Raising a lower bound a few operators at a time: 7 electrons in 6 orbitals of the radical anion of vinylsilane with its H4–C1–C2–Si dihedral at 180°

C₂H₆Si⁻, the radical anion of vinylsilane (SMILES C=C[SiH3], with its heavy atoms numbered from the left), turned about its C1–C2 bond so that the dihedral H4–C1–C2–Si is 180° (from 176°). Bond lengths in Å: C1–C2 1.40; C1–H4 1.08; Si–H8 1.55. We keep 7 electrons in 6 atom-centred combinations of ROHF/cc-pVDZ orbitals of the doublet, and freeze the other 26. They are 1 = sp(C1→H4), 2 = s(H4), 3 = sp(Si→H8), 4 = s(H8), 5 = p(C1), 6 = p(C2).

Let a_p and b_p remove an up and a down electron from orbital p, and E_pq = a_p†a_q + b_p†b_q. Then H = Σ h_pq E_pq + ½ Σ (pq|rs) (E_pq E_rs − δ_qr E_ps) is defined by these rounded integrals, with h_pq = h_qp and (pq|rs) = (qp|rs) = (rs|pq). Any others are set to zero. That can drop small repulsion integrals, apart from their mean field, which we add to h. With that and the rounding, this H is only a model of the active space. Energies are in millihartree.
h11 = −2144, h22 = −1704, h33 = −1352, h44 = −1446, h55 = −1891, h66 = −1622, h12 = −418, h13 = −6, h15 = 6, h16 = 2, h23 = −6, h24 = 3, h25 = −8, h26 = 8, h34 = −272, h35 = −15, h36 = 78, h45 = −2, h46 = −24, h56 = −148
(11|11) = 814, (11|22) = 498, (11|33) = 162, (11|44) = 132, (11|55) = 555, (11|66) = 282, (22|22) = 787, (22|33) = 128, (22|44) = 109, (22|55) = 361, (22|66) = 210, (33|33) = 443, (33|44) = 365, (33|55) = 170, (33|66) = 254, (44|44) = 706, (44|55) = 141, (44|66) = 192, (55|55) = 515, (55|66) = 284, (66|66) = 507
(12|12) = 15, (15|15) = 58, (25|25) = 7, (34|34) = 17, (36|36) = 10, (46|46) = 5, (56|56) = 6
(11|13) = 2, (11|14) = −2, (11|15) = 3, (11|16) = −7, (11|25) = −2, (11|34) = −6, (11|35) = −2, (11|45) = 4, (11|46) = −5, (11|56) = 10, (22|12) = 21, (22|15) = 2, (22|16) = −4, (22|25) = 4, (22|34) = −4, (22|35) = 2, (22|46) = −3, (22|56) = 4, (33|12) = −3, (33|13) = 2, (33|34) = 22, (33|35) = −4, (33|36) = 16, (33|46) = 2, (33|56) = −6, (44|12) = −2, (44|13) = 2, (44|14) = −2, (44|34) = 31, (44|35) = −7, (44|36) = 24, (44|45) = 14, (44|46) = −28, (44|56) = −6, (55|12) = −8, (55|15) = −3, (55|16) = −2, (55|25) = −4, (55|34) = −6, (55|36) = −2, (55|45) = 3, (55|46) = −5, (55|56) = 15, (66|12) = −6, (66|15) = 5, (66|23) = 2, (66|34) = −15, (66|35) = 3, (66|36) = −2, (66|46) = −12, (66|56) = 10
(15|16) = −3, (15|25) = 6, (34|35) = −2, (34|36) = 7, (35|36) = −2, (36|46) = −3

E₀ is the lowest energy of this finite-basis H for N↑ = 4 up and N↓ = 3 down electrons. Write u_p = a_p†a_p and d_p = b_p†b_p for the occupations. ⟨H⟩ is linear in the moments, the expectation values of normal-ordered products, which make up the reduced density matrices (RDMs). As H is real, we can take the state to be real, so that a product and its adjoint have the same moment. Minimizing ⟨H⟩ over all values of the moments that meet a chosen set of necessary conditions is a semidefinite program, and gives a lower bound (the variational 2-RDM method, or bootstrap).

The N-representability conditions that we impose are:
- Sum rules: ⟨(N↑ − 4)X⟩ = ⟨(N↓ − 3)X⟩ = 0, where X is 1, a_p†a_q or b_p†b_q.
- Box bounds: a product of occupations has a moment between 0 and 1, and any other moment is within ±0.5.
- ⟨A†A⟩ ≥ 0 for each single operator A that is a product of one or two creators or annihilators.
- The square O†O has ⟨O†O⟩ ≥ 0 for every real combination O of the operators in a chosen basis, so that their moment matrix ⟨A†B⟩ is positive semidefinite. It has a block for each way of changing N↑ and N↓: a†a (with b†b and 1), a†b, b†a, aa, ba, bb, a†a†, a†b†, b†b†, a, b, a† and b†. Complete blocks give the P (pair), Q (hole pair) and G (particle–hole) conditions.

This H is small enough to diagonalize, so we do that first. To make a trial state, we take the main kets of the exact lowest state, and optimize and round their amplitudes. This trial state, which we don't normalize, gives an upper bound. In its kets, pq creates the singlet pair a_p†b_q† + a_q†b_p†, pp creates a_p†b_p†, and a lone p creates a_p†.
ψ = 100|12 44 66 5⟩ + 92|12 34 66 5⟩ + 89|11 44 66 5⟩ + 81|11 34 66 5⟩ + 75|22 44 66 5⟩ − 70|12 44 55 6⟩ + 70|22 34 66 5⟩ − 68|12 34 55 6⟩ + 60|12 33 66 5⟩ − 59|11 44 55 6⟩ − 59|22 44 55 6⟩ − 57|11 34 55 6⟩ − 57|22 34 55 6⟩ + 53|11 33 66 5⟩ − 46|12 33 55 6⟩ + 46|22 33 66 5⟩ − 39|22 33 55 6⟩ − 38|11 33 55 6⟩ − 34|12 36 44 5⟩ + 33|12 44 55 3⟩ − 31|11 36 44 5⟩ + 30|12 33 46 5⟩ − 30|12 33 55 4⟩ + 28|11 44 55 3⟩ + 27|11 33 46 5⟩ + 27|22 44 55 3⟩ − 26|11 33 55 4⟩ − 25|22 33 55 4⟩ − 24|22 36 44 5⟩ + 21|22 33 46 5⟩ + 19|12 44 56 3⟩ + 18|11 44 56 3⟩ + 17|11 44 66 3⟩ − 17|12 33 56 4⟩ + 17|12 44 66 3⟩ − 16|11 33 56 4⟩ − 15|11 33 66 4⟩ − 15|12 33 66 4⟩ + 14|22 44 56 3⟩ − 13|22 33 56 4⟩ + 12|22 44 66 3⟩ + 11|11 33 44 5⟩ + 11|12 33 44 5⟩ − 10|22 33 66 4⟩ + 8|22 33 44 5⟩ + 6|15 44 66 2⟩ + 5|11 44 66 2⟩ + 5|15 34 66 2⟩ + 4|11 33 44 6⟩ + 4|11 34 66 2⟩ + 4|12 33 44 6⟩ − 4|22 44 66 1⟩ + 3|11 33 66 2⟩ + 3|11 34 56 2⟩ + 3|11 44 56 2⟩ + 3|15 33 66 2⟩ − 3|15 36 44 2⟩ − 3|22 34 66 1⟩ − 3|22 44 56 1⟩ + 2|11 33 56 2⟩ + 2|15 33 46 2⟩ − 2|22 34 56 1⟩
Its energy is U ≈ −7648.129, and its correlation energy, counted from the determinant of its most occupied natural orbitals, is 24. The orbitals hold 1.05, 0.95, 0.92, 1.26, 1.32 and 1.50 electrons. By the gap we mean U minus the lower bound, and by a gain or loss a rise or fall of the lower bound. We also solve with complete blocks beforehand, and use that bound and E₀ to judge our progress and decide when to stop.

We start from the 34 operators that come nearest to annihilating ψ, and add 81 by a quick search that, after each solve, takes the candidate with the highest estimated gain per operator. That gives this basis:
Block a†a: a5†a1, a5†a2, a5†a3, a5†a4, a5†a6, a6†a3, a6†a4
Block a†b: a5†b1, a5†b2, a5†b3, a5†b4, a5†b5, a5†b6
Block b†a: b3†a5, b4†a5
Block aa: a2a1
Block ba: all but b3a2, b4a2, b1a3, b1a4, b2a4, b3a5, b4a5, b6a5, b1a6, b2a6, b3a6 and b5a6
Block bb: all but b3b1, b4b1, b3b2, b4b2, b5b2 and b6b2
Block a†a†: all but a1†a3† and a1†a4†
Block a†b†: all but a1†b4†, a2†b3†, a2†b4† and a6†b4†
Block b†b†: all but b2†b5†
Block b: b1, b2
Block a†: all but a1†
The bound is then −7694.9.

At each step we look for single operators or small groups that would rule out the current minimizer, and shortlist them, mainly by cheap estimates that use ψ. We try each candidate by solving again, and keep the one that raises the bound most per operator. Those that we show or work through are picked afterwards: the winner, and a sample that favours large gains and violations. Choices are made before rounding, and ties or very near ties are broken arbitrarily. Gains, losses and computed bounds follow from the rounded gaps, so a very small gain or loss shows as zero. Moments, matrix entries, weights and other diagnostics are each rounded from unrounded values, so they can disagree in the last digits, or show as zero when small. Numbers are computed in floating point unless they are called proved. Proved bounds are rounded outwards, and the windows between them come from the printed numbers, as do percentages. By the minimizer we mean the optimal moments, taken near their analytic centre if they aren't unique.

The dual solution is a certificate: it writes ⟨H⟩ as the bound plus nonnegative terms, such as weighted squares. A term's slack is its value in ψ, so the slacks add up to the gap and show where the bound, or ψ, falls short. In a tight certificate, an operator's square can therefore have a large weight only if the operator nearly annihilates ψ. A certificate's split into squares isn't unique, so squares that we quote in different places can come from different splits. If a square averages to −v at the minimizer, forcing it up to zero should raise the bound by about kv²/2, where k is its stiffness. A new operator often gains more than that, since it allows other squares too. One extra solve gives the stiffness of every square: 1/k = gᵀ(∇²Φ)⁻¹g, where g is the gradient of that average with respect to the independent moments, and Φ = −μ Σ log det is the interior-point solver's barrier, summed over the blocks and scalar inequalities, at the central path's point with μ = gap/200.

Step 1. The gap is 46.8. We try 29 candidates, and show 7.
Terms with most slack, taking at most one from each block: the square of a1†a6† − 0.49 a1†a5† − 0.49 a2†a5† + 0.32 a2†a4† + … with weight 26 has 5; the square of b6a6 + 0.76 b6a3 − 0.7 b6a4 + 0.69 b4a4 + … with weight 24 has 5.
The off-diagonal moments that lower the minimizer's energy most, relative to ψ, are ⟨a5†a6⟩ = 0.10 (0.05 in ψ; coefficient −296 in ⟨H⟩, counting every term with this moment), ⟨b3†b6⟩ = −0.150 (−0.116 in ψ; coefficient 156 in ⟨H⟩) and ⟨u6b4†b6⟩ = 0.30 (0.08 in ψ; coefficient −24 in ⟨H⟩).
add | lowest eigenvector of the enlarged matrix | eigenvalue −v | eigenvector's square in ψ | k | kv²/2 | gain
a6†b2 | 0.8 a6†b2 + 0.6 a5†b1 − 0.2 a5†b2 + 0.09 a5†b3 + … | −0.035 | 0.024 | 1000 | 0.6 | 0.9
b1a3 | 0.6 b1a3 − 0.5 b2a3 − 0.3 b4a3 − 0.3 b5a1 + … | −0.11 | 0.010 | 71 | 0.4 | 2.0
b3a6 | 0.6 b3a6 − 0.6 b4a6 + 0.3 b6a6 − 0.3 b5a3 + … | −0.30 | 0.032 | 140 | 6.3 | 7.0
b5b2 | 0.7 b5b1 − 0.5 b5b2 + 0.4 b2b1 − 0.3 b6b1 + … | −0.082 | 0.0082 | 20 | 0.1 | 0.2
a1†a4† | 0.7 a2†a4† + 0.6 a1†a4† + 0.2 a1†a6† − 0.1 a1†a5† + … | −0.43 | 0.006 | 23 | 2.1 | 3.4
a1†b4† | 0.6 a1†b4† − 0.3 a1†b2† + 0.3 a1†b3† + 0.3 a1†b5† + … | −0.57 | 0.018 | 11 | 1.8 | 1.8
a1† | 0.6 a6† + 0.5 a1† + 0.4 a2† − 0.3 a3† + … | −0.032 | 0.0055 | 430 | 0.2 | 0.3
We keep b3a6, which takes a pair from sp(Si→H8) and p(C2). The operator b3a6 − 0.8 b4a6 takes an electron from the antibonding combination of sp(Si→H8) and s(H8), φ3 − 0.8φ4 (where φ_p is orbital p), which holds only 0.04 down electrons. So its square averages to only 0.067 in ψ, against 0.37 for b3a6 alone. The new certificate has b3a6 in the square of b6a6 − 0.84 b4a6 + 0.84 b3a6 + 0.75 b6a3 + …, with weight 16, and its cross terms with b3a6 supply −22 of the coefficient −30 of ⟨u6b3†b4⟩ in ⟨H⟩.

Step 2. The gap is 39.8. We try 29 candidates, and show 7.
The minimizer has ⟨u6b2†b4⟩ = −0.17 (0.00 in ψ; coefficient 0 in ⟨H⟩) and ⟨u6b1†b4⟩ = −0.09 (0.00 in ψ; coefficient 0 in ⟨H⟩). For A = a6†b1†, B = a6†b4† and C = a6†b2†,
⟨A†A⟩ = 1 − ⟨u6⟩ − ⟨d1⟩ + ⟨u6d1⟩ = 0.06
⟨A†B⟩ = −⟨b1†b4⟩ + ⟨u6b1†b4⟩ = −0.13, ⟨B†B⟩ = 1 − ⟨u6⟩ − ⟨d4⟩ + ⟨u6d4⟩ = 0.05
⟨A†C⟩ = −⟨b1†b2⟩ + ⟨u6b1†b2⟩ = −0.09, ⟨B†C⟩ = −⟨b2†b4⟩ + ⟨u6b2†b4⟩ = −0.10, ⟨C†C⟩ = 1 − ⟨u6⟩ − ⟨d2⟩ + ⟨u6d2⟩ = 0.15
So O = A + B + 0.7C has ⟨O†O⟩ = −0.34, against 0.060 in ψ.
Adding a6†b4† would give the enlarged matrix the lowest eigenvalue −0.22, whose eigenvector's square has stiffness 4.0, which suggests a gain of 0.1. It gains 1.8.
Other candidates:
add | eigenvector | −v | in ψ | k | kv²/2 | gain
a3†b5 | 0.8 a5†b5 + 0.6 a3†b5 − 0.1 a5†b4 + 0.05 a5†b6 + … | −0.016 | 0.024 | 2000 | 0.3 | 0.4
a6a1, a6a2 | 0.7 a6a1 − 0.7 a6a2 − 0.3 a2a1 | −0.076 | 0.011 | 570 | 1.6 | 1.7
b3a2 | 0.7 b3a1 − 0.6 b3a2 − 0.2 b4a1 + 0.1 b6a1 + … | −0.31 | 0.010 | 14 | 0.7 | 0.6
b5a6 | 0.6 b5a6 − 0.4 b5a1 − 0.4 b6a6 + 0.3 b5a3 + … | −0.093 | 0.019 | 40 | 0.2 | 2.4
a1†a4† | 0.7 a2†a4† + 0.6 a1†a4† + 0.2 a1†a6† − 0.1 a1†a5† + … | −0.42 | 0.007 | 24 | 2.1 | 3.5
a1†b4† | 0.6 a1†b4† + 0.3 a1†b3† − 0.3 a1†b2† + 0.3 a1†b6† + … | −0.56 | 0.017 | 10 | 1.6 | 1.7
We keep a1†a4†, which puts a pair into sp(C1→H4) and s(H8). The operator a1†a4† + 1.7 a1†a6† puts an electron into the combination of orbitals φ4 + 1.7φ6, which already holds 1.00 up electrons. So its square averages to only 0.0053 in ψ, against 0.16 for a1†a4† alone. The new certificate has a1†a4† in the square of a1†a6† − 0.72 a1†a5† + 0.44 a1†a4† − 0.12 a1†a2† + …, with weight 49, and its cross terms with a1†a4† supply −43 of the coefficient −48 of ⟨a4†a6⟩ in ⟨H⟩.

Step 3. The gap is 36.3. We try 29 candidates, and show 11.
(a) The minimizer has ⟨d3a1†a2⟩ = 0.5 (0.21 in ψ; coefficient −6 in ⟨H⟩), ⟨u1d3⟩ = 0.14 and ⟨u2d3⟩ = 0.29. For O = b3a1 − 0.9 b3a2,
⟨O†O⟩ = ⟨u1d3⟩ + 0.81⟨u2d3⟩ − 1.8⟨d3a1†a2⟩ = 0.14 + 0.23 − 0.90 = −0.53, against 0.014 in ψ.
Adding b3a2 would give eigenvalue −0.31 and stiffness 14, so we expect 0.7. It gains 0.6.
(b) The minimizer has ⟨u3a1†a2⟩ = −0.03 (0.24 in ψ; coefficient −6 in ⟨H⟩), ⟨u2u3⟩ = 0.08 (0.23 in ψ), ⟨u1⟩ = 0.54, ⟨u2⟩ = 0.48, ⟨u3⟩ = 0.53, ⟨u1u3⟩ = 0.45 and ⟨a1†a2⟩ = 0.49. For O = a2†a3† + 0.7 a1†a3†,
⟨O†O⟩ = [1 − ⟨u2⟩ − ⟨u3⟩ + ⟨u2u3⟩] + 0.49[1 − ⟨u1⟩ − ⟨u3⟩ + ⟨u1u3⟩] + 1.4[⟨u3a1†a2⟩ − ⟨a1†a2⟩] = 0.07 + 0.19 − 0.73 = −0.47, against 0.038 in ψ.
Adding a1†a3† would give eigenvalue −0.42 and stiffness 22, so we expect 1.9. It gains 2.6.
(c) The minimizer has ⟨u4a1†a2⟩ = 0.5 (0.32 in ψ; coefficient −4 in ⟨H⟩), ⟨u1u4⟩ = 0.29 and ⟨u2u4⟩ = 0.41. For O = a4a1 − 0.9 a4a2,
⟨O†O⟩ = ⟨u1u4⟩ + 0.81⟨u2u4⟩ − 1.8⟨u4a1†a2⟩ = 0.29 + 0.33 − 0.90 = −0.28, against 0.021 in ψ.
Adding a4a1 and a4a2 would give eigenvalue −0.16 and stiffness 95, so we expect 1.2. They gain 0.3, though neither helps alone.
Gains from other candidates: a3†a1 and a3†a2 → 1.3; a4†b5 → 0.4; b4a2 → 0.0; b1a3 → 1.5; b6a5 → 2.3; b5a6 → 2.3; a1†b4† → 1.7; a2†b4† → 0.0.
We keep a1†a3†, which puts a pair into sp(C1→H4) and sp(Si→H8). The operator a1†a3† − 2 a1†a6† puts an electron into the bonding combination of sp(Si→H8) and p(C2), φ3 − 2φ6, which already holds 1.00 up electrons. So its square averages to only 0.0018 in ψ, against 0.24 for a1†a3† alone. The new certificate has a1†a3† in the square of a1†a3† + 0.74 a2†a3† − 0.62 a1†a6† − 0.32 a1†a5† + …, with weight 76, and its cross terms with a1†a3† supply 95 of the coefficient 156 of ⟨a3†a6⟩ in ⟨H⟩.

Step 4. The gap is 33.7. We try 29 candidates, and show 11.
(a) The minimizer has ⟨d5a3†a5⟩ = 0.106 (0.05 in ψ; coefficient 0 in ⟨H⟩), ⟨u3d5⟩ = 0.22, ⟨u3d6⟩ = 0.31, ⟨u5d5⟩ = 0.312, ⟨u5d6⟩ = 0.584, ⟨u3b5†b6⟩ = 0.220, ⟨d6a3†a5⟩ = 0.065, ⟨u5b5†b6⟩ = 0.433, ⟨a3†b6†b5a5⟩ = 0.023 and ⟨a3†b5†b6a5⟩ = 0.097. For O = b5a5 − 0.7 b6a5 − 0.5 b5a3 + 0.4 b6a3,
⟨O†O⟩ = ⟨u5d5⟩ + 0.49⟨u5d6⟩ + 0.25⟨u3d5⟩ + 0.16⟨u3d6⟩ − 1.4⟨u5b5†b6⟩ − ⟨d5a3†a5⟩ + 0.8⟨a3†b6†b5a5⟩ + 0.7⟨a3†b5†b6a5⟩ − 0.56⟨d6a3†a5⟩ − 0.4⟨u3b5†b6⟩ = 0.703 (diagonal) − 0.750 (cross terms) = −0.047, against 0.0033 in ψ.
Adding b6a5 would give eigenvalue −0.058 and stiffness 92, so we expect 0.2. It gains 2.0.
(b) The minimizer has ⟨u3a5†a6⟩ = 0.0804 (0.050 in ψ; coefficient −8 in ⟨H⟩), ⟨u3⟩ = 0.5168, ⟨d5⟩ = 0.37, ⟨u3u5⟩ = 0.4671, ⟨u3u6⟩ = 0.376 and ⟨d5a3†a6⟩ = −0.083. For O = a5†a3 + 0.4 a6†a3 − 0.2 d5,
⟨O†O⟩ = [⟨u3⟩ − ⟨u3u5⟩] + 0.16[⟨u3⟩ − ⟨u3u6⟩] + 0.04⟨d5⟩ − 0.8⟨u3a5†a6⟩ − 0.4⟨d5a3†a5⟩ − 0.16⟨d5a3†a6⟩ = 0.0497 + 0.0225 + 0.0148 − 0.0643 − 0.0424 + 0.0133 = −0.0064, against 0.010 in ψ.
Adding d5 would give eigenvalue −0.019 and stiffness 3600, so we expect 0.6. It gains 1.0.
Gains from other candidates: d6 → 0.5; a1†b3 and a2†b3 → 0.6; a3†b5 → 0.5; b4†a1 and b4†a2 → 0.7; b3a2 → 0.7; b5a6 → 1.8; b3b1 and b4b1 → 1.0; a1†b4† → 1.7; a2†b4† → 0.0.
We keep b6a5, which takes a pair from p(C1) and p(C2). The operator b6a5 − 1.4 b5a5 takes an electron from the antibonding combination of p(C2) and p(C1), φ6 − 1.4φ5, which holds only 0.003 down electrons. So its square averages to only 0.0048 in ψ, against 0.61 for b6a5 alone. The new certificate has b6a5 in the square of b6a3 − 0.76 b6a4 + 0.75 b6a6 − 0.47 b6a5 + 0.3 b5a5 + …, with weight 49.

Step 5. The gap is 31.7. We try 29 candidates, and show 11.
Terms with most slack: the square of b1†b6† + 0.94 b1†b5† + 0.37 b2†b6† + 0.2 b2†b4† + … with weight 36 has 3.0; the square of a1†b1† + 0.86 a2†b2† + 0.71 a1†b2† + 0.64 a2†b1† + … with weight 116 has 2.6.
(a) The minimizer has ⟨u1b4†b6⟩ = −0.19 (0.05 in ψ; coefficient −10 in ⟨H⟩) and ⟨u1b4†b5⟩ = −0.13 (0.04 in ψ; coefficient 8 in ⟨H⟩). For A = a1†b6†, B = a1†b4† and C = a1†b5†,
⟨A†A⟩ = 1 − ⟨u1⟩ − ⟨d6⟩ + ⟨u1d6⟩ = 0.20
⟨A†B⟩ = −⟨b4†b6⟩ + ⟨u1b4†b6⟩ = −0.28, ⟨B†B⟩ = 1 − ⟨u1⟩ − ⟨d4⟩ + ⟨u1d4⟩ = 0.26
⟨A†C⟩ = −⟨b5†b6⟩ + ⟨u1b5†b6⟩ = −0.22, ⟨B†C⟩ = −⟨b4†b5⟩ + ⟨u1b4†b5⟩ = −0.22, ⟨C†C⟩ = 1 − ⟨u1⟩ − ⟨d5⟩ + ⟨u1d5⟩ = 0.25
So O = A + 0.9B + 0.9C has ⟨O†O⟩ = −0.64, against 0.056 in ψ.
Adding a1†b4† would give eigenvalue −0.54 and stiffness 9.3, so we expect 1.4. It gains 1.8.
(b) The minimizer has ⟨d3b2†b4⟩ = −0.040 (0.00 in ψ; coefficient 0 in ⟨H⟩), ⟨d3b2†b6⟩ = −0.032 (0.000 in ψ; coefficient 0 in ⟨H⟩), ⟨b2†b3†b6b4⟩ = −0.021 (0.000 in ψ; coefficient 0 in ⟨H⟩), ⟨d2d3⟩ = 0.27, ⟨d3d4⟩ = 0.041, ⟨d3d6⟩ = 0.231, ⟨d4d6⟩ = 0.367, ⟨d3b4†b6⟩ = 0.096, ⟨d4b3†b6⟩ = −0.122 and ⟨d6b3†b4⟩ = 0.291. For O = b4b3 − 0.9 b6b4 + 0.7 b6b3 − 0.3 b3b2,
⟨O†O⟩ = ⟨d3d4⟩ + 0.81⟨d4d6⟩ + 0.49⟨d3d6⟩ + 0.09⟨d2d3⟩ + 1.8⟨d4b3†b6⟩ + 1.4⟨d3b4†b6⟩ + 0.6⟨d3b2†b4⟩ − 1.26⟨d6b3†b4⟩ + 0.54⟨b2†b3†b6b4⟩ + 0.42⟨d3b2†b6⟩ = 0.476 (diagonal) − 0.501 (cross terms) = −0.025, against 0.022 in ψ.
Adding b3b2 would give eigenvalue −0.017 and stiffness 240, so we expect less than 0.1. It gains 0.1.
Gains from other candidates: a1†b3 and a2†b3 → 0.5; a3†b4 → 0.2; b4†a1 and b4†a2 → 0.6; b3a2 → 0.6; b1a4 → 0.4; b2a4 → 0.5; b4a5 → 1.4; b3b1 and b4b1 → 1.2; a6†b4† → 1.5.
We keep a1†b4†, which puts a pair into sp(C1→H4) and s(H8). The operator a1†b4† + 0.8 a1†b3† puts an electron into the bonding combination of s(H8) and sp(Si→H8), φ4 + 0.8φ3, which already holds 0.99 down electrons. So its square averages to only 0.0049 in ψ, against 0.18 for a1†b4† alone. The new certificate has a1†b4† in the square of a1†b4† − 0.92 a2†b6† + 0.91 a1†b6† + 0.38 a1†b3† + …, with weight 7.2, and its cross terms with a1†b4† supply −13 of the coefficient −48 of ⟨b4†b6⟩ in ⟨H⟩.

Step 6. The gap is 29.92. We try 29 candidates, and show 8.
(a) The minimizer has ⟨d3a1†a2⟩ = 0.5 (0.21 in ψ; coefficient −6 in ⟨H⟩), ⟨u1d3⟩ = 0.19 and ⟨u2d3⟩ = 0.23. For O = b3a1 − b3a2,
⟨O†O⟩ = ⟨u1d3⟩ + ⟨u2d3⟩ − 2⟨d3a1†a2⟩ = 0.19 + 0.23 − 1.00 = −0.58, against 0.009 in ψ.
Adding b3a2 would give eigenvalue −0.34 and stiffness 8.0, so we expect 0.46. It gains 0.60.
(b) The minimizer has ⟨d4a1†a6⟩ = −0.05 (0.00 in ψ; coefficient 0 in ⟨H⟩) and ⟨a1†b3†b4a6⟩ = −0.024 (0.003 in ψ; coefficient 0 in ⟨H⟩). For A = a6†b4†, B = a1†b4†, C = a1†b3† and D = a3†b3†,
⟨A†A⟩ = 1 − ⟨u6⟩ − ⟨d4⟩ + ⟨u6d4⟩ = 0.06
⟨A†B⟩ = −⟨a1†a6⟩ + ⟨d4a1†a6⟩ = −0.078, ⟨B†B⟩ = 1 − ⟨u1⟩ − ⟨d4⟩ + ⟨u1d4⟩ = 0.24
⟨A†C⟩ = ⟨a1†b3†b4a6⟩ = −0.02, ⟨B†C⟩ = −⟨b3†b4⟩ + ⟨u1b3†b4⟩ = −0.22, ⟨C†C⟩ = 1 − ⟨u1⟩ − ⟨d3⟩ + ⟨u1d3⟩ = 0.21
⟨A†D⟩ = ⟨a3†b3†b4a6⟩ = −0.14, ⟨B†D⟩ = ⟨a1†b4†b3a3⟩ = 0.00, ⟨C†D⟩ = −⟨a1†a3⟩ + ⟨d3a1†a3⟩ = 0.00, ⟨D†D⟩ = 1 − ⟨u3⟩ − ⟨d3⟩ + ⟨u3d3⟩ = 0.23
So O = A + 0.7B + 0.6C + 0.5D has ⟨O†O⟩ = −0.15, against 0.003 in ψ.
Adding a6†b4† would give eigenvalue −0.12 and stiffness 6.3, so we expect 0.05. It gains 1.85.
Gains from other candidates: d6 → 0.63; a1†b1 and a1†b2 → 1.71; b4†a1 and b4†a2 → 0.59; b1a3 → 0.28; b5a6 → 0.39; a2†b4† → 0.56.
We keep a6†b4†, which puts a pair into s(H8) and p(C2). To see why a6†b4† and a3†b3† go together, note that a6†b4†|12 33 46 5⟩ = −a3†b3†|12 44 66 5⟩ and a6†b4†|12 33 56 4⟩ = a3†b3†|12 44 66 5⟩. In ψ, |12 33 46 5⟩, |12 33 56 4⟩ and |12 44 66 5⟩ have amplitudes 30, −17 and 100, so they cancel in a6†b4† + 0.47 a3†b3†. Its square averages to 0.00035 in ψ, against 0.055 for a6†b4† alone. The new certificate has a6†b4† in the square of a6†b4† + 0.41 a5†b4† + 0.3 a3†b3† − 0.17 a6†b3† + …, with weight 56, and its cross terms with a6†b4† supply −18 of the coefficient −30 of ⟨u6b3†b4⟩ in ⟨H⟩.

Step 7. The gap is 28.07. We try 29 candidates, and show 4.
Off the diagonal, the energy is lowered most by ⟨a5†a6⟩ = 0.069 (0.050 in ψ; coefficient −296 in ⟨H⟩), ⟨b3†b6⟩ = −0.133 (−0.116 in ψ; coefficient 156 in ⟨H⟩) and ⟨d3a1†a2⟩ = 0.5 (0.21 in ψ; coefficient −6 in ⟨H⟩).
Gains from some candidates: b3a2 → 0.58; b1a3 → 0.41; a2†b4† → 0.64; b2†b5† → 0.96.
A larger group can help where its members can't. So when progress is slow, we may also add many of a block's operators at once, and repeatedly drop those that the certificate needs least. Of the groups along the way that are small enough for one step (never over 14) and keep over 15% of the gain that the pruning starts with, we take the one that gains most per operator. Blocks that are hardly violated or lack fewer than four operators are left out. A dash means that the operators added gain too little to be worth pruning, or that pruning left no such group. In block a†a the pruning starts from only 64 of the missing operators.
block | lowest eigenvalue if complete | missing operators | gain from all | group left by pruning | its gain | per operator
a†a | −0.64 | 66 | 25.12 | u1, a1†a2, a2†a1, u2, b2†b1, d2, d3, d4, b5†b6, b6†b5, d6 | 15.75 | 1.43
a†b | −0.36 | 30 | 9.66 | a1†b1, a2†b1 | 3.69 | 1.85
b†a | −0.37 | 34 | 3.06 | b3†a1, b3†a2, b3†a3, b3†a4, b3†a6, b4†a1, b4†a2, b5†a3, b5†a4, b5†a6, b6†a3, b6†a4, b6†a5 | 1.73 | 0.13
ba | −0.37 | 10 | 2.33 | – | – | –
bb | −0.20 | 6 | 2.30 | – | – | –
We keep a1†b1 and a2†b1.

Step 8. The gap is 24.38. We try 48 candidates, and show 6.
Gains from some candidates: d6 → 0.27; a1†b3 and a2†b3 → 0.56; a6†b2 → 0.12; b3a2 → 0.60; b4a5 → 0.66; a2†b4† → 0.57.
We again add many operators at once and prune them. In block a†a the pruning starts from only 64 of the missing operators.
block | lowest eigenvalue if complete | missing operators | gain from all | group left by pruning | its gain | per operator
a†a | −0.62 | 66 | 21.83 | 1, u1, a1†a2, a2†a1, u2, b2†b1, d2, d3, d4, b5†b6, b6†b5, d6 | 13.19 | 1.10
a†b | −0.36 | 28 | 5.97 | a3†b1, a3†b2, a3†b4, a3†b6, a4†b1, a4†b2, a4†b4, a6†b1, a6†b2, a6†b6 | 3.45 | 0.35
b†a | −0.37 | 34 | 1.58 | – | – | –
ba | −0.37 | 10 | 2.39 | b3a2, b4a5 | 1.25 | 0.63
bb | −0.18 | 6 | 1.90 | b3b1, b4b1, b3b2, b4b2, b5b2, b6b2 | 1.90 | 0.32
We keep the constant, u1, a1†a2, a2†a1, u2, b2†b1, d2, d3, d4, b5†b6, b6†b5 and d6.

Step 9. The gap is 11.19. We try 31 candidates, and show 10.
Terms with most slack: the square of a4†b4† + 0.81 a6†b6† − 0.65 a5†b2† − 0.56 a5†b1† + … with weight 53 has 1.1; the square of u1 − 0.92 d2 − 0.85 a1†a2 + 0.96 + … with weight 115 has 1.0.
Off the diagonal, the energy is lowered most by ⟨a5†a6⟩ = 0.061 (0.050 in ψ; coefficient −296 in ⟨H⟩), ⟨b3†b6⟩ = −0.131 (−0.116 in ψ; coefficient 156 in ⟨H⟩) and ⟨a1†b5†b1a5⟩ = −0.026 (−0.011 in ψ; coefficient 116 in ⟨H⟩).
add | eigenvector | −v | in ψ | k | kv²/2 | gain
u3 | 0.5 a6†a3 + 0.4 u1 − 0.3 u3 + 0.4 + … | −0.0025 | 0.0015 | 45000 | 0.14 | 0.28
u5 | 0.5 u1 + 0.4 u5 − 0.4 d6 − 0.3 a1†a2 + … | −0.0055 | 0.0031 | 38000 | 0.57 | 1.23
a6†a5 | 0.6 u1 + 0.3 b6†b5 − 0.3 d6 − 0.2 a6†a5 + … | −0.0039 | 0.0033 | 32000 | 0.24 | 0.84
u6 | 0.4 d2 − 0.4 a6†a3 − 0.3 u6 + 0.3 u2 + … | −0.0046 | 0.0031 | 17000 | 0.18 | 0.64
b1†b2 | 0.5 b1†b2 + 0.4 d2 − 0.4 a1†a2 − 0.3 a2†a1 + … | −0.0094 | 0.0037 | 9800 | 0.43 | 1.12
b3†b4 | 0.6 b3†b4 + 0.5 a1†a2 + 0.5 a2†a1 − 0.3 d3 + … | −0.19 | 0.033 | 0.80 | 0.01 | 0.10
b4†b3 | 0.6 b4†b3 + 0.5 a1†a2 + 0.4 a2†a1 − 0.3 d4 + … | −0.25 | 0.018 | 0.72 | 0.02 | 0.10
a1†b2, a3†b5 | 0.7 a1†b2 − 0.5 a1†b1 − 0.4 a5†b5 − 0.3 a3†b5 + … | −0.016 | 0.0076 | 840 | 0.11 | 0.28
b5a6 | 0.6 b5a6 − 0.3 b2a2 − 0.3 b6a6 − 0.3 b5a2 + … | −0.038 | 0.0023 | 240 | 0.17 | 0.26
b4b1, b3b2 | 0.5 b3b2 − 0.5 b4b1 + 0.4 b5b3 − 0.3 b5b4 + … | −0.095 | 0.0044 | 15 | 0.07 | 0.28
We keep u5, which counts the up electrons in p(C1).

Step 10. The gap is 9.96. We try 30 candidates, and show 7.
add | eigenvector | −v | in ψ | k | kv²/2 | gain
d1 | 0.6 d1 + 0.5 a5†a3 + 0.3 d2 − 0.3 a5†a4 + … | −0.0020 | 0.00093 | 32000 | 0.06 | 0.15
b1†b2 | 0.5 b1†b2 + 0.4 d2 − 0.3 a1†a2 + 0.3 d4 + … | −0.0083 | 0.0022 | 15000 | 0.52 | 1.10
b4†b3 | 0.6 b4†b3 + 0.5 a1†a2 + 0.5 a2†a1 − 0.3 d4 + … | −0.26 | 0.018 | 0.60 | 0.02 | 0.14
a3†b5 | 0.6 a2†b1 + 0.5 a1†b1 + 0.5 a5†b5 + 0.3 a3†b5 + … | −0.0050 | 0.0015 | 12000 | 0.15 | 0.19
b5a6 | 0.5 b5a6 − 0.3 b6a6 − 0.3 b5a2 − 0.3 b2a2 + … | −0.037 | 0.0020 | 260 | 0.18 | 0.29
b4b1, b3b2 | 0.5 b3b2 − 0.5 b4b1 + 0.4 b5b3 − 0.3 b5b4 + … | −0.090 | 0.0043 | 15 | 0.06 | 0.24
b4b1, b3b2, b4b2 | 0.5 b4b1 + 0.4 b5b4 − 0.4 b5b3 − 0.3 b3b2 + … | −0.10 | 0.004 | 10 | 0.05 | 0.39
We keep b1†b2, which moves an electron from s(H4) to sp(C1→H4). The new certificate has b1†b2 in the square of d2 + 0.54 b1†b2 − 0.44 u1 − 0.45 + …, with weight 320, and its cross terms with b1†b2 supply −154 of the coefficient −836 of ⟨b1†b2⟩ in ⟨H⟩.

Step 11. The gap is 8.86. We try 30 candidates, and show 10.
add | eigenvector | −v | in ψ | k | kv²/2 | gain
a3†a6 | 0.4 a6†a3 − 0.4 u2 − 0.4 d2 + 0.2 a3†a6 + … | −0.0051 | 0.0026 | 25000 | 0.33 | 0.47
u6 | 0.4 a6†a3 − 0.4 u2 + 0.4 u6 − 0.3 a1†a2 + … | −0.0059 | 0.0018 | 18000 | 0.31 | 0.62
b3†b4 | 0.6 b3†b4 + 0.5 a1†a2 + 0.5 a2†a1 − 0.3 d3 + … | −0.22 | 0.026 | 0.60 | 0.01 | 0.07
b4†b3 | 0.6 b4†b3 + 0.5 a1†a2 + 0.5 a2†a1 − 0.2 d4 + … | −0.25 | 0.017 | 0.52 | 0.02 | 0.09
a1†b2, a6†b5 | 0.6 a1†b2 − 0.6 a6†b5 − 0.4 a1†b1 − 0.2 a5†b5 + … | −0.027 | 0.0069 | 220 | 0.08 | 0.26
a3†b5 | 0.6 a2†b1 + 0.5 a1†b1 + 0.5 a5†b5 + 0.3 a3†b5 + … | −0.0058 | 0.0022 | 9000 | 0.15 | 0.16
a4†b5 | 0.6 a2†b1 + 0.5 a1†b1 + 0.5 a5†b5 − 0.3 a4†b5 + … | −0.0050 | 0.0017 | 9200 | 0.12 | 0.13
b5a6 | 0.6 b5a6 − 0.3 b6a6 − 0.3 b2a2 − 0.3 b5a2 + … | −0.038 | 0.0022 | 250 | 0.18 | 0.28
b3b1, b4b1 | 0.5 b3b1 − 0.4 b4b1 + 0.4 b6b1 − 0.4 b5b1 + … | −0.094 | 0.0030 | 160 | 0.71 | 0.72
a2†b4† | 0.7 a1†b4† + 0.5 a2†b4† + 0.4 a1†b3† + 0.2 a2†b1† + … | −0.090 | 0.024 | 1.6 | 0.01 | 0.02
We keep u6, which counts the up electrons in p(C2). Note that u6|12 34 66 5⟩ = |12 34 66 5⟩. So this ket of ψ is annihilated by u6 − 1. Its square averages to 0.13 in ψ, against 0.87 for u6 alone. The new certificate has u6 in the square of a6†a3 − 0.75 a6†a4 + 0.59 u6 − 0.82 + …, with weight 73, and its cross terms with u6 supply 86 of the coefficient 156 of ⟨a3†a6⟩ in ⟨H⟩.

In tables, O combines the new operators, and perhaps some already in the basis, so that its square has a negative average at the minimizer.

Steps 12 and 13, showing only what we keep:
step | gap | add | O | ⟨O†O⟩ | in ψ | gain
12 | 8.24 | b3b1, b4b1 | b3b1 − b5b1 + b6b1 − 0.8 b4b1 | −0.27 | 0.009 | 0.71
13 | 7.53 | b4a5 | b4a3 − b4a4 + 0.5 b4a6 − 0.3 b4a5 | −0.014 | 0.010 | 0.33

Step 14. The gap is 7.20. We try 30 candidates, and show 7.
Off the diagonal, the energy is lowered most by ⟨a5†a6⟩ = 0.057 (0.050 in ψ; coefficient −296 in ⟨H⟩), ⟨a1†b5†b1a5⟩ = −0.026 (−0.011 in ψ; coefficient 116 in ⟨H⟩), ⟨b3†b6⟩ = −0.127 (−0.116 in ψ; coefficient 156 in ⟨H⟩) and ⟨a1†b1†b5a5⟩ = −0.010 (0.000 in ψ; coefficient 116 in ⟨H⟩).
Gains from some candidates: d1 → 0.26; b3†b4 → 0.16; b4†b3 → 0.19; a6†b5 → 0.24; b3a5 → 0.05; b5a6 → 0.19; b6b2 → 0.21.
We again try pruning whole blocks.
block | lowest eigenvalue if complete | missing operators | gain from all | group left by pruning | its gain | per operator
a†a | −0.40 | 51 | 4.68 | u3, a3†a4, u4, b3†b6, b4†b3, b4†b6 | 1.42 | 0.24
a†b | −0.24 | 28 | 3.01 | a3†b4, a4†b3, a4†b6, a6†b5 | 1.16 | 0.29
b†a | −0.23 | 34 | 0.90 | b1†a1, b1†a2, b2†a1, b2†a2, b5†a5, b5†a6 | 0.34 | 0.057
ba | −0.25 | 9 | 1.01 | b1a3, b1a6 | 0.46 | 0.23
bb | −0.091 | 4 | 0.28 | – | – | –
b† | −0.0017 | 6 | 0.00 | – | – | –
We keep a3†b4, a4†b3, a4†b6 and a6†b5.

Step 15, showing only what we keep:
step | gap | add | O | ⟨O†O⟩ | in ψ | gain
15 | 6.04 | b1a6 | b5a1 − b5a2 + 0.1 b1a5 + 0.1 b5a5 − 0.1 b1a6 | −0.0052 | 0.013 | 0.26

With 31 operators added, the bound is −7653.91 and the gap is 5.78. We stop here to keep the program small.

To judge what completing one block would gain, we can add up kv²/2 over the negative eigenvectors that it would have at the last minimizer:
block | lowest eigenvalue | Σ kv²/2 | gain
a†a | −0.40 | 0.10 | 3.40
a†b | −0.25 | 0.16 | 1.70
b†a | −0.23 | 0.02 | 0.51
aa | 0.0004 | 0 | 0.00
ba | −0.25 | 0.33 | 0.63
bb | −0.10 | 0.05 | 0.22
a†b† | −0.23 | 0.01 | 0.04
b†b† | −0.057 | <0.01 | 0.06
Completing every block, which gives all of P, Q and G, would leave a gap of 1.648. Adding the T1 and T2 conditions as well, ⟨O†O + OO†⟩ ≥ 0 for every cubic O, would leave 0.935.

To see which of the first 14 choices still matter, we take each out of the final basis in turn:
operators | gain when added | loss if removed now
b3a6 | 7.0 | 0.22
a1†a4† | 3.5 | 0.42
a1†a3† | 2.6 | 0.35
b6a5 | 2.0 | 0.12
a1†b4† | 1.8 | 1.11
a6†b4† | 1.85 | 0.63
a1†b1, a2†b1 | 3.69 | 0.64
1, u1, a1†a2, a2†a1, u2, b2†b1, d2, d3, d4, b5†b6, b6†b5, d6 | 13.19 | 16.43
u5 | 1.23 | 1.71
b1†b2 | 1.10 | 1.40
u6 | 0.62 | 0.73
b3b1, b4b1 | 0.71 | 0.71
b4a5 | 0.33 | 0.41
a3†b4, a4†b3, a4†b6, a6†b5 | 1.16 | 1.19

A cheaper search takes the candidate with the highest score per operator at each step, without trying the others. Let −v be the lowest eigenvalue that the candidate's block would have at the minimizer, and s the average in ψ of that eigenvector's square. From the same start, each score picks up to 20 operators, and stops sooner if it finds no candidate that fits. These are its picks, and the gap after each:
By the violation v: a1†b4† → 45.0; a1†a4† → 41.5; a1†a3† → 38.6; a2†b4† → 37.6; a6†b4† → 30.5; b2†b5† → 29.62; a2†b3† → 28.34; b3a6 → 26.62; b5a6 → 25.70; b6a5 → 25.21; b5b2 → 23.63; b3b1 and b4b1 → 23.12; b3a5 → 22.86; b4a5 → 22.70; b1a6 and b2a6 → 22.34; b2a4 → 22.20; b3b2 → 22.09; b4b2 → 21.97.
By the relative violation v/(v + s): a1†a3† → 45.3; a6†b4† → 38.7; b3a2 → 38.0; a1†b4† → 35.5; b2†b5† → 34.7; b1a3 → 33.0; a2†b3† → 31.8; a1†a4† → 27.58; b6a5 → 26.52; b3a6 → 25.75; a6†b6 → 25.54; a2†b4† → 24.98; b5a6 → 24.61; b4a5 → 24.14; a4†b4 → 24.09; a3†b3 → 23.96; a3†b4 → 23.20; a4†b5 → 22.85; b3a5 → 22.82; a4†b3 → 22.74.
By their product v²/(v + s): a1†b4† → 45.0; a1†a4† → 41.5; a1†a3† → 38.6; a2†b4† → 37.6; a6†b4† → 30.5; b2†b5† → 29.62; a2†b3† → 28.34; b3a6 → 26.62; b5a6 → 25.70; b6a5 → 25.21; b3b1 and b3b2 → 25.15; b5b2 → 23.24; b4b1 → 23.03; b3a5 → 22.75; b4a5 → 22.60; b1a6 and b2a6 → 22.24; b1a4 and b2a4 → 22.07.
The search above, which also added many operators at once and pruned them, left 11.19 after 20 operators.

The sum-of-squares certificate for the conditions that we chose, rounded to rational numbers and verified in exact arithmetic, proves E₀ ≥ −7653.92. These are some of its main squares:
weight | operator | slack
453 | d2 − 0.6 u1 + 0.48 b1†b2 − 0.45 + … | 0.2
365 | a1†b2† + 0.61 a1†b1† − 0.27 a2†b1† + 0.25 a2†b2† + … | 0.1
290 | a4†b3† + 0.48 a3†b3† − 0.45 a3†b4† + 0.14 a4†b6† + … | 0.04
234 | b2a1 − 0.71 b1a1 − 0.35 b2a2 − 0.12 b1a2 + … | 0.3
184 | d6 + 0.7 d3 − 0.62 u1 + 0.61 d4 + … | 0.4
183 | b4a4 − 0.83 b3a4 − 0.67 b4a3 + 0.65 b3a3 + … | 0.4

With the trial state, we have proved −7653.92 ≤ E₀ ≤ −7648.12, a window of 5.80, or 24% of ψ's correlation energy. Our earlier diagonalization gave E₀ ≈ −7649.06, so the lower bound is off by 4.86 and the upper by 0.94.